A dodecomino in the magnetic field B = 1.5

■ ■ ■ · ·
· ■ ■ · ·
· ■ ■ ■ ■
■ ■ ■ · ·

These unit squares have the origin at the picture's lower left corner. Bound the lowest eigenvalue λ₁ of the continuum (−i∇ − A)², with curl A = B and hard walls.

Bounds, including that on |A|, are rounded outwards (lower ones down, upper ones up). Percentages come from the printed bounds.

The flux is 1.5×12/2π = 2.86 quanta. Take A = B(−0.6y + 1.2, 0.4x − 0.7).

hull corner | A/B | squared
(0, 4) | (−1.2, −0.7) | 1.93
(0, 0) | (1.2, −0.7) | 1.93
(3, 0) | (1.2, 0.5) | 1.69
(5, 1) | (0.6, 1.3) | 2.05
(5, 2) | (0, 1.3) | 1.69
(3, 4) | (−1.2, 0.5) | 1.69

So |A| ≤ 1.44B, and by the triangle inequality no √λₙ moves faster than 1.44 per unit of B. If the bound so carried for level n exceeds Ritz value n − 1, Lehmann–Goerisch restores tight lower bounds below n. Each step thus spends at least one level. At B = 0, where Lehmann–Goerisch starts the chain from Liu's bound on a higher level, 2.8309 ≤ λ₁ ≤ 2.8312. Each row carries one bound to the next field, checks it against the Ritz value below it, and encloses λ₁ there.

at the old B | new B | carried bound | Ritz | λ₁
λ₂₄ ≥ 35.14 | 0.11 | (√35.14 − 0.1584)² ≥ 33.28 | λ₂₃ ≤ 32.67 | 2.832 to 2.833
λ₂₂ ≥ 31.99 | 0.13 | (√31.99 − 0.0288)² ≥ 31.66 | λ₂₁ ≤ 31.15 | 2.832 to 2.834
λ₂₁ ≥ 30.91 | 0.18 | (√30.91 − 0.072)² ≥ 30.11 | λ₂₀ ≤ 29.92 | 2.834 to 2.835
λ₂₀ ≥ 29.71 | 0.34 | (√29.71 − 0.2304)² ≥ 27.25 | λ₁₉ ≤ 27.05 | 2.843 to 2.845
λ₁₉ ≥ 26.88 | 0.42 | (√26.88 − 0.1152)² ≥ 25.69 | λ₁₈ ≤ 25.47 | 2.850 to 2.851
λ₁₈ ≥ 25.28 | 0.45 | (√25.28 − 0.0432)² ≥ 24.84 | λ₁₇ ≤ 24.58 | 2.853 to 2.854
λ₁₇ ≥ 24.42 | 0.51 | (√24.42 − 0.0864)² ≥ 23.57 | λ₁₆ ≤ 23.38 | 2.859 to 2.861
λ₁₅ ≥ 23.00 | 0.6 | (√23.00 − 0.1296)² ≥ 21.77 | λ₁₄ ≤ 21.53 | 2.870 to 2.872
λ₁₄ ≥ 21.41 | 0.69 | (√21.41 − 0.1296)² ≥ 20.22 | λ₁₃ ≤ 20.06 | 2.883 to 2.885
λ₁₃ ≥ 20.03 | 0.88 | (√20.03 − 0.2736)² ≥ 17.65 | λ₁₂ ≤ 17.58 | 2.916 to 2.918
λ₁₂ ≥ 17.46 | 0.92 | (√17.46 − 0.0576)² ≥ 16.98 | λ₁₁ ≤ 16.85 | 2.924 to 2.926
λ₁₁ ≥ 16.79 | 0.95 | (√16.79 − 0.0432)² ≥ 16.43 | λ₁₀ ≤ 16.35 | 2.930 to 2.932
λ₁₀ ≥ 16.27 | 1.11 | (√16.27 − 0.2304)² ≥ 14.46 | λ₉ ≤ 14.39 | 2.967 to 2.968
λ₉ ≥ 14.27 | 1.22 | (√14.27 − 0.1584)² ≥ 13.09 | λ₈ ≤ 12.95 | 2.995 to 2.996
λ₈ ≥ 12.90 | 1.3 | (√12.90 − 0.1152)² ≥ 12.08 | λ₇ ≤ 12.00 | 3.017 to 3.018
λ₇ ≥ 11.94 | 1.33 | (√11.94 − 0.0432)² ≥ 11.64 | λ₆ ≤ 11.46 | 3.025 to 3.027
λ₆ ≥ 11.39 | 1.43 | (√11.39 − 0.144)² ≥ 10.43 | λ₅ ≤ 10.34 | 3.055 to 3.057
λ₅ ≥ 10.25 | 1.5 | (√10.25 − 0.1008)² ≥ 9.614 | λ₄ ≤ 9.189 | 3.07824 to 3.07862

After 18 steps with 1711 quintic functions (8.2 s), 3.07824 ≤ λ₁ ≤ 3.07862, a width of 0.15% of the magnetic shift, which is about 3.07862 − 2.8309 = 0.24772. Also 4.634 ≤ λ₂ ≤ 4.635 and 7.038 ≤ λ₃ ≤ 7.041. The Landau bound λ₁ ≥ B reaches 49% of λ₁, and the diamagnetic bound, which is the field-free 2.8309, reaches 92%. Uncertified, the field-free state has the position covariance C ≈ [0.160, −0.017; −0.017, 0.530], so its shift B² det C/tr C ≈ 0.276 in the best linear gauge is 1.11 times the true one.